A particle in a polyiamond of 27 triangles

·· ▼A ▲B ▼C ▲D ▼E ▲F ··
▼G ▲H ▼I ▲J ▼K ▲L ▼M ··
▲N ▼O ▲P ▼Q ▲R ▼S ▲T ··
·· ·· ▼U ▲V ▼W ▲X ▼Y ▲Z
·· ·· ·· ·· ·· ▼a ·· ··

These equilateral triangles of side 1 are joined along their common edges. Bound the lowest eigenvalue λ₁ of the continuum −∇² with hard walls. How fast do the bounds converge?

Bounds are rounded outwards (lower ones down, upper ones up), and the tabulated levels μ are rounded down. Gaps and errors come from the printed numbers.

The area is 27√3/4, so Faber–Krahn gives λ₁ ≥ 1.554. Along the three lattice directions, chord lengths ℓ are at most (5, 4, 4) in J, Q and R; (4, 4, 4) in K, L and S; (5, 4, 3) in I and W. Each chord costs at least π²/ℓ², |∇ψ|² is 2/3 of the three squared derivatives' sum, and no triangle, listed or not, has a smaller Σ1/ℓ² than the first, so λ₁ ≥ (2π²/3)(1/25 + 1/16 + 1/16) ≥ 1.085.

Crouzeix–Raviart functions are linear on each triangle and match only at edge midpoints. Their lowest level μ obeys μu = 16u − 4s, where s sums u over the other edges of an edge's two triangles. By Collatz–Wielandt, the largest s/u for any positive u on the 32 inner edges bounds μ from below:

edge | u | s | s/u ≤
AB | 25 | 33 + 57 = 90 | 3.600
BC | 33 | 25 + 57 + 36 = 118 | 3.576
BI | 57 | 25 + 33 + 62 + 83 = 203 | 3.562
CD | 36 | 33 + 32 + 64 = 129 | 3.584
DE | 32 | 36 + 64 + 14 = 114 | 3.563
DK | 64 | 36 + 32 + 87 + 73 = 228 | 3.563
EF | 14 | 32 + 17 = 49 | 3.500
FM | 17 | 14 + 44 = 58 | 3.412
GH | 32 | 62 + 51 = 113 | 3.532
HI | 62 | 57 + 32 + 51 + 83 = 223 | 3.597
HO | 51 | 32 + 62 + 30 + 57 = 181 | 3.550
IJ | 83 | 57 + 62 + 87 + 93 = 299 | 3.603
JK | 87 | 64 + 83 + 93 + 73 = 313 | 3.598
JQ | 93 | 83 + 87 + 78 + 87 = 335 | 3.603
KL | 73 | 64 + 87 + 44 + 66 = 261 | 3.576
LM | 44 | 17 + 73 + 66 = 156 | 3.546
LS | 66 | 73 + 44 + 74 + 46 = 237 | 3.591
NO | 30 | 51 + 57 = 108 | 3.600
OP | 57 | 51 + 30 + 78 + 44 = 203 | 3.562
PQ | 78 | 93 + 57 + 44 + 87 = 281 | 3.603
PU | 44 | 57 + 78 + 23 = 158 | 3.591
QR | 87 | 93 + 78 + 74 + 67 = 312 | 3.587
RS | 74 | 66 + 87 + 67 + 46 = 266 | 3.595
RW | 67 | 87 + 74 + 37 + 43 = 241 | 3.598
ST | 46 | 66 + 74 + 25 = 165 | 3.587
TY | 25 | 46 + 29 + 15 = 90 | 3.600
UV | 23 | 44 + 37 = 81 | 3.522
VW | 37 | 67 + 23 + 43 = 133 | 3.595
WX | 43 | 67 + 37 + 29 + 20 = 153 | 3.559
XY | 29 | 25 + 43 + 20 + 15 = 103 | 3.552
Xa | 20 | 43 + 29 = 72 | 3.600
YZ | 15 | 25 + 29 = 54 | 3.600

So μ ≥ 16 − 4×281/78 = 62/39, from PQ. Liu's bound 1/λ₁ ≤ 1/μ + (0.1893h)² allows for what such functions miss on triangles of side h. With h = 1 it gives λ₁ ≥ 1.504. From above, take a continuous piecewise linear ψ with these values on the lattice with h = 1/2, where dots lie on the wall:

     ·   ·   ·   ·   ·   ·   ·
       ·   3   6   8   7   4   ·
 ·   ·   ·   9  14  14  10   4   ·
   ·   3  10  17  19  16   8   ·
     ·   8  15  20  19  13   ·
   ·   3  10  16  19  16   8   ·
 ·   ·   ·   9  14  14  11   5   ·
           ·   6   8   8   5   2   ·
             ·   ·   ·   2   ·   ·   ·
                       ·   ·
                         ·

With Σψ² = 4923 and Σψψ′ = 12968 over neighbouring pairs, λ₁ ≤ 32(14769 − 12968)/(14769 + 12968) ≤ 2.078. On finer meshes, the same two methods give:

h | edges | μ | lower | upper | gap/upper | time
1/2 | 145 | 1.8317 | 1.8021 | 2.0681 | 13% | 10 ms
1/4 | 614 | 1.892849 | 1.88485 | 1.97279 | 4.5% | 20 ms
1/8 | 2524 | 1.914773 | 1.91272 | 1.94312 | 1.6% | 50 ms
1/16 | 10232 | 1.92280 | 1.92228 | 1.93324 | 0.57% | 0.6 s (also bounding λ₂ to λ₅)

Given λ₂ ≥ 4.26 from the last mesh, Lehmann–Goerisch with 2469 quartic functions narrows this to 1.927692 ≤ λ₁ ≤ 1.927731.

Against λ₁ ≈ 1.92771, halving h divides the lower bound's error by 2.93, 2.86 and 2.76 in turn, and the upper bound's by 3.11, 2.93 and 2.79. The widest corner is 300°, where ψ grows as r^(3/5), so the factor should tend to 2^(6/5) = 2.30 rather than 4.